Deep tunnelling of CD₃ in propionamide

The CD₃ group of propionamide (SMILES CCC(N)=O), with the dihedral O–C–C–C near 20°, turns about its C–C bond. In cm⁻¹, on 2π-periodic functions,

H = −2.91 d²/dφ² + V, V = 863(1 − cos 3φ)/2 − 15(1 − cos 6φ)/2.

V was fitted to MP2/def2-TZVP energies along a relaxed scan, and F = 2.91 comes from the reduced moment of inertia; the rounded numbers define H.

The ground state, of energy E₀, has period 2π/3. The lowest level whose state gains a phase exp(2πi/3) over that angle lies higher by δ. Bound δ without subtracting two energies. All claims are about this model, not about experiment.

Bounds on E₀, δ and the integrals M and R are rounded outwards (lower ones down, upper ones up), but the tabulated q± and ψ± to the nearest. Ratios, percentages and bounds on δ come from the printed numbers.

Put θ = 3φ, let ψ be the ground state, and write M = ∫ψ² dθ and R = ∫ψ⁻² dθ over one period. Write the other state as fψ, with f(θ + 2π) = exp(2πi/3)f(θ). Then δ = min 26.19∫ψ²|f′|²/∫ψ²|f|². Over any period f changes by √3|f|, so by Cauchy–Schwarz 3|f|² ≤ R∫ψ²|f′|², and δ ≥ 78.57/(MR). Since 4·15 < 863, V rises all the way from θ = 0 to π, and ψ falls. Now try f = 1 + (exp(2πi/3) − 1)t, with t(θ) = R⁻¹∫₀^θ ψ⁻². It has |f|² = 1 − 3t(1 − t), and ψ²t ≤ θ/R up to π, so ∫ψ²|f|² ≥ M − 3π²/R and δ ≤ 78.57/(MR − 3π²).

A rough E₀ is enough. With c = cos θ, exp(2.65c) has local energy 232.5807 − 362.0965c + 198.9193c² ≥ 67.7, which is Barta's lower bound. The state cos^10(θ/2) has ⟨c⟩ = 10/11 and energy 26.19·10²/76 + 863/22 − 15·21/(11·12) ≈ 34.46 + 39.23 − 2.39. So 67.7 ≤ E₀ ≤ 71.4.

Start at the barrier top with ψ = 1, ψ′ = 0, and follow ψ″ = qψ, q = (V − E₀)/26.19, into the well. By Sturm's comparison a larger q makes ψ larger. On 6 steps of 30°, use q₊ = (max V − 67.7)/26.19 or q₋ = (min V − 71.4)/26.19, with values of ψ± at each step's end:

θ | V | q₋ | q₊ | ψ₋ | ψ₊
180° to 150° | 863.0 to 801.4 | 27.87 | 30.37 | 7.97 | 8.98
150° to 120° | 801.4 to 636.0 | 21.56 | 28.02 | 96.3 | 146
120° to 90° | 636.0 to 416.5 | 13.18 | 21.70 | 733 | 1790
90° to 60° | 416.5 to 204.5 | 5.082 | 13.32 | 3050 | 13700
60° to 30° | 204.5 to 54.1 | −0.6621 | 5.223 | 6440 | 57900
30° to 0° | 54.1 to 0.0 | −2.726 | −0.5208 | held | 124000

The first entries are cosh(5.280π/6) and cosh(5.511π/6). ψ₋ is held constant from the step on which it would turn down, since the true ψ keeps rising. Integrating exactly, M ≤ 2∫ψ₊² ≤ 1.06×10¹⁰ and R ≤ 2∫ψ₋⁻² ≤ 0.380, which already proves δ ≥ 1.95×10⁻⁸ cm⁻¹. The table refines the steps, and its starred rows use 71.179 ≤ E₀ ≤ 71.18, from 13 plane waves and a Schur complement.

steps | M | R | δ | upper/lower | time
6 | [7.23×10⁷, 1.06×10¹⁰] | [0.362, 0.380] | [1.95×10⁻⁸, 3.01×10⁻⁶] | 150 | 1 ms
20 | [4.80×10⁸, 2.28×10⁹] | [0.3633, 0.3662] | [9.41×10⁻⁸, 4.51×10⁻⁷] | 4.8 | 2 ms
100 | [8.67×10⁸, 1.30×10⁹] | [0.3636, 0.3649] | [1.65×10⁻⁷, 2.50×10⁻⁷] | 1.52 | 8 ms
500 | [9.73×10⁸, 1.16×10⁹] | [0.36378, 0.36471] | [1.85×10⁻⁷, 2.22×10⁻⁷] | 1.20 | 40 ms
2500 | [9.96×10⁸, 1.13×10⁹] | [0.36381, 0.36469] | [1.90×10⁻⁷, 2.17×10⁻⁷] | 1.14 | 200 ms
2500* | [1.003×10⁹, 1.015×10⁹] | [0.364618, 0.364632] | [2.122×10⁻⁷, 2.149×10⁻⁷] | 1.013 | 200 ms
20000* | [1.0082×10⁹, 1.0098×10⁹] | [0.3646242, 0.3646261] | [2.1338×10⁻⁷, 2.1373×10⁻⁷] | 1.0016 | 1.5 s

At 2500 steps the rough E₀ accounts for 90% of ln(upper/lower). In the end E₀ is known to 0.001 cm⁻¹ and δ to 3.5×10⁻¹⁰, or 0.16% of itself; subtraction would need both levels to 12 digits (uncertified, it gives 2.1356×10⁻⁷). Half a tunnelling period of the CD₃ group in propionamide is about 7.8×10⁻⁵ s. Mathieu's deep-well formula 157.14·√(2/π)·s^(3/4)·exp(−4√s), with s = 863/26.19 ≈ 32.9515 and the term −15(1 − cos 6φ)/2 ignored, gives 1.84×10⁻⁷, or 0.862 times the lower bound.

Gaps and ratios use the printed bounds unless stated. Intermediate decimals and uncertified values are each rounded from full precision. The final bounds are the row with 20000 steps, and the worked staircase is the first row.